Certified correlations of the spin-(½, 1) Heisenberg sawtooth chain

Each cell n ∈ ℤ has spins aₙ and bₙ of lengths ½ and 1 (ħ = 1), and

H = Σₙ [aₙ·bₙ + bₙ·aₙ₊₁ − 1.5 aₙ·aₙ₊₁].

Bound the mean of O = bₙ·bₙ₊₁, averaged over n, in every ground state, and then other correlations.

Bounds are rounded outwards (lower ones down, upper ones up). Widths come from the printed bounds.

The spectrum of O runs from −2 to 1. A matrix-product state of bond dimension χ = 48 has energy at most U = −1.7538 per cell. A ground state of H is a trial state for H + tΣₙO, so if that operator's energy is at least L(t), then t⟨O⟩ ≥ L(t) − U.

For t = 0.25, that operator is the sum of the translates of

K = 0.44 a₂·b₂ + 0.56 a₃·b₃ + 0.56 b₁·a₂ + 0.44 b₂·a₃ − 1.5 a₂·a₃ + 0.125 b₁·b₂ + 0.125 b₂·b₃.

The lowest sectors of K begin at −1.415 for total spin 0, −1.522 for 1 and −1.553 for 2. So ⟨O⟩ ≥ (−1.553 + 1.7538)/0.25 ≥ 0.803.

Averaged over translations, any state's density matrix on the consecutive sites a₁, b₁, a₂, b₂, a₃, b₃, a₄, b₄, a₅ (written a₁…a₅) has equal marginals on its first and last seven spins. Minimizing the energy over all such matrices, at round values of t picked with hindsight from the optimization below, gives:

t | L(t) | ⟨O⟩
−1 | −2.714 | ≤ 0.961
−0.5 | −2.232 | ≤ 0.957
−0.2 | −1.9468 | ≤ 0.965
0.1 | −1.6672 | ≥ 0.866
0.2 | −1.5757 | ≥ 0.890
0.5 | −1.575 | ≥ 0.357

With t optimized for each side, and shown rounded, the interval closes as follows. Each row rests on separate certificates, which are not printed. At infinite t, H drops out, which leaves a bound on O alone, such as an end of its spectrum. Widths are fractions of the operator's spectral range.

best cluster tried of each length, by L(0) | L(0) | best t (lower, upper) | ⟨O⟩ | width | time
a₁…b₂ | −1.87501 | 0.25, −∞ | 0.515 to 1 | 16% | 0.06 s
b₁…b₃ | −1.795 | 0.271, −6.4 | 0.815 to 0.998 | 6.1% | 0.1 s
a₁…b₃ | −1.789 | 0.274, −3.8 | 0.822 to 0.996 | 5.8% | 0.2 s
b₁…b₄ | −1.766 | 0.28, −0.93 | 0.881 to 0.970 | 3.0% | 0.4 s
a₁…b₄ | −1.766 | 0.29, −0.93 | 0.884 to 0.970 | 2.9% | 0.6 s
a₁…a₅ | −1.7597 | 0.26, −0.49 | 0.893 to 0.956 | 2.1% | 4 s

Without any U, a₁…a₅ allows −1.501 to 1; with U = −1.37499 (χ = 1), −0.324 to 1; with U = −1.722 (χ = 2), 0.783 to 0.985; with U = −1.7521 (χ = 4), 0.887 to 0.959.

The same method bounds other means. The last two columns, from the density matrix that gives L(0) and from the trial state, are uncertified.

operator | spectral range | proved on a₁…a₅ | width | at L(0) | trial state
aₙ·bₙ | 1.5 | −0.763 to −0.668 | 6.3% | −0.717 | −0.718
aₙ·aₙ₊₁ | 1 | 0.203 to 0.230 | 2.7% | 0.217 | 0.212
bₙ·bₙ₊₁ | 3 | 0.893 to 0.956 | 2.1% | 0.929 | 0.919
aₙ·bₙ₊₁ | 1.5 | −0.489 to −0.369 | 8.0% | −0.429 | −0.409
aₙ·aₙ₊₂ | 1 | 0.139 to 0.209 | 7.0% | 0.178 | 0.157
bₙ·bₙ₊₂ | 3 | 0.778 to 0.907 | 4.3% | 0.850 | 0.803
aₙ·bₙ₊₂ | 1.5 | −0.480 to −0.294 | 12% | −0.397 | −0.331
aₙ·aₙ₊₃ | 1 | 0.089 to 0.224 | 14% | 0.182 | 0.132
bₙ·bₙ₊₃ | 3 | 0.713 to 0.954 | 8.0% | 0.879 | 0.746

These averages over n have consequences. The spins aₙ and bₙ are entangled for at least some n, as −0.668 < −0.5, the limit for separable states.